Casimir bounds for Ni₆Cr₄ as a 10-site fragment of the square lattice

Sites 1, 3, 6, 10 are Cr³⁺ (s = 3/2); sites 2, 4, 5, 7, 8, 9 are Ni²⁺ (s = 1). H = Σ J Sᵢ·Sⱼ over 12 bonds (model values, cm⁻¹):
J = 20 on 2–5, 4–5, 4–8, 5–9, 7–8, 8–9
J = 16 on 1–2, 1–4, 3–4, 3–7, 5–6, 8–10
Bound E₀, the lowest of its 186,624 energies, by splitting H into solvable pieces.

Bounds, including those in the coupled state's steps, are rounded outwards (lower ones down, upper ones up). Gaps, the slack and its shares come from the printed numbers.

If H is a sum of pieces, E₀ is at least the sum of their lowest eigenvalues. S(A) sums the spins on the sites A, so S(A)² = Σ s(s+1) + 2Σ Sᵢ·Sⱼ. Two such spins of sizes a and b, coupled to c (written a ⊗ b → c), have S(A)·S(B) = [c(c+1) − a(a+1) − b(b+1)]/2. Images are under (1 3)(2 7)(5 8)(6 10).

Minimizing each bond, E₀ ≥ −6×16×1×(3/2 + 1) − 6×20×1×(1 + 1) = −480. That would need S₄·S(1,3,5,8) = −2×2.5 − 2×2 = −9, below its minimum −6.

A star is a site with some of its neighbours. A linear program shares the couplings among stars:
  4 S₄·S(1,3,5,8) ≥ −4×1×(5 + 1) = −24
  16 S₅·S(2,4,6,9) ≥ −16×1×(9/2 + 1) = −88; likewise S₈·S(4,7,9,10)
  12 S₁·S(2,4) ≥ −12×(3/2)×(2 + 1) = −54; likewise S₃·S(4,7)
  4 S₂·S(1,5) ≥ −4×1×(5/2 + 1) = −14; likewise S₇·S(3,8)
  4 S₉·S(5,8) ≥ −4×1×(2 + 1) = −12
Pairs in several pieces get their full J: 12 + 4 = 16 on 1–2, 1–4; 16 + 4 = 20 on 2–5, 4–5, 5–9 (and pairs equivalent by symmetry). So E₀ ≥ −24 − 2×88 − 2×54 − 2×14 − 12 = −348. Bicliques such as S(1,5)·S(2,4) gain nothing.

Any state's mean energy bounds E₀ from above. A collinear state with 2, 4, 6, 7, 9, 10 down satisfies every bond and gives −6×24 − 6×20 = −264. In a coupled state Sᵢ acts as gᵢS(A) (projection theorem), with g = 1 at first. Joining A to B adds the energy K times the product S(A)·S(B), where K = Σ J gᵢgⱼ over the bonds between them:
  Align S(1,5) to 5/2: g = 2/5 for s = 1 and 3/5 for s = 3/2.
  Align S(2,6) to 5/2: g = 2/5 for s = 1 and 3/5 for s = 3/2.
  Align S(3,8) to 5/2: g = 2/5 for s = 1 and 3/5 for s = 3/2.
  Align S(4,7,9,10) to 9/2: g = 2/9 for s = 1 and 1/3 for s = 3/2.
  S(3,8) with S(4,7,9,10), 5/2 ⊗ 9/2 → 2: product (6 − 8.75 − 24.75)/2 = −13.75, K = 2×16×(2/9)×(3/5) + 3×20×(2/9)×(2/5) + 16×(1/3)×(2/5) = 176/15, energy −484/3; g scales by (8.75 − 13.75)/6 = −5/6 and 11/6.
  S(2,6) with S(3,4,7,8,9,10), 5/2 ⊗ 2 → 9/2: product (24.75 − 8.75 − 6)/2 = 5, K = 0, energy 0; g scales by (8.75 + 5)/24.75 = 5/9 and 4/9.
  S(1,5) with S(2,3,4,6…10), 5/2 ⊗ 9/2 → 2: product (6 − 8.75 − 24.75)/2 = −13.75, K = 16×(2/9)×(3/5) + 16×(44/243)×(3/5) + 20×(2/9)×(2/5) + 2×20×(44/243)×(2/5) + 16×(1/3)×(2/5) > 10.67983, energy < −146.847.
So E₀ ≤ −484/3 − 146.847 < −308.18, with S = 2.

method | certified E₀ | relative gap to −324.32
12 bonds | ≥ −480.00 | 48%
+ 38 stars | ≥ −348.00 | 7.3%
+ 3 bicliques | ≥ −348.00 | 7.3%
+ mixtures of S(A)², S(B)², S(A)·S(B) (0.9 s) | ≥ −348.00 | 7.3%
SDP, ⟨O†O⟩ ≥ 0 for O linear in the spins (25 moments, <0.1 s) | ≥ −502.91 | 55%
SDP, O quadratic (560 moments, 0.5 s) | ≥ −325.77 | 0.45%
collinear | ≤ −264.00 | 19%
coupled | ≤ −308.18 | 5.0%
matrix-product state (80 multiplets kept, S = 2, 1 s) | ≤ −324.32 | 0

Uncertified ⟨Sᵢ·Sⱼ⟩, averaged over images, in the matrix-product state (coupled state in brackets): −2.17 (−1.83) on 1–2, −1.78 (−1.66) on 1–4, −1.15 (−1.22) on 2–5, −1.08 (−1.11) on 4–5, −1.84 (−1.83) on 5–6, −1.24 (−1.11) on 5–9. The last split's slack, −324.32 + 348 = 23.68, divides among its pieces by how far their means in that state (from unrounded correlations) exceed their minima:
piece | mean | minimum | share with images
12 S₁·S(2,4) | −47.4 | −54 | 56%
16 S₅·S(2,4,6,9) | −85.05 | −88 | 25%
4 S₉·S(5,8) | −9.95 | −12 | 9%
4 S₂·S(1,5) | −13.28 | −14 | 6%
4 S₄·S(1,3,5,8) | −22.9 | −24 | 5%
Rounding makes the shares total 101%.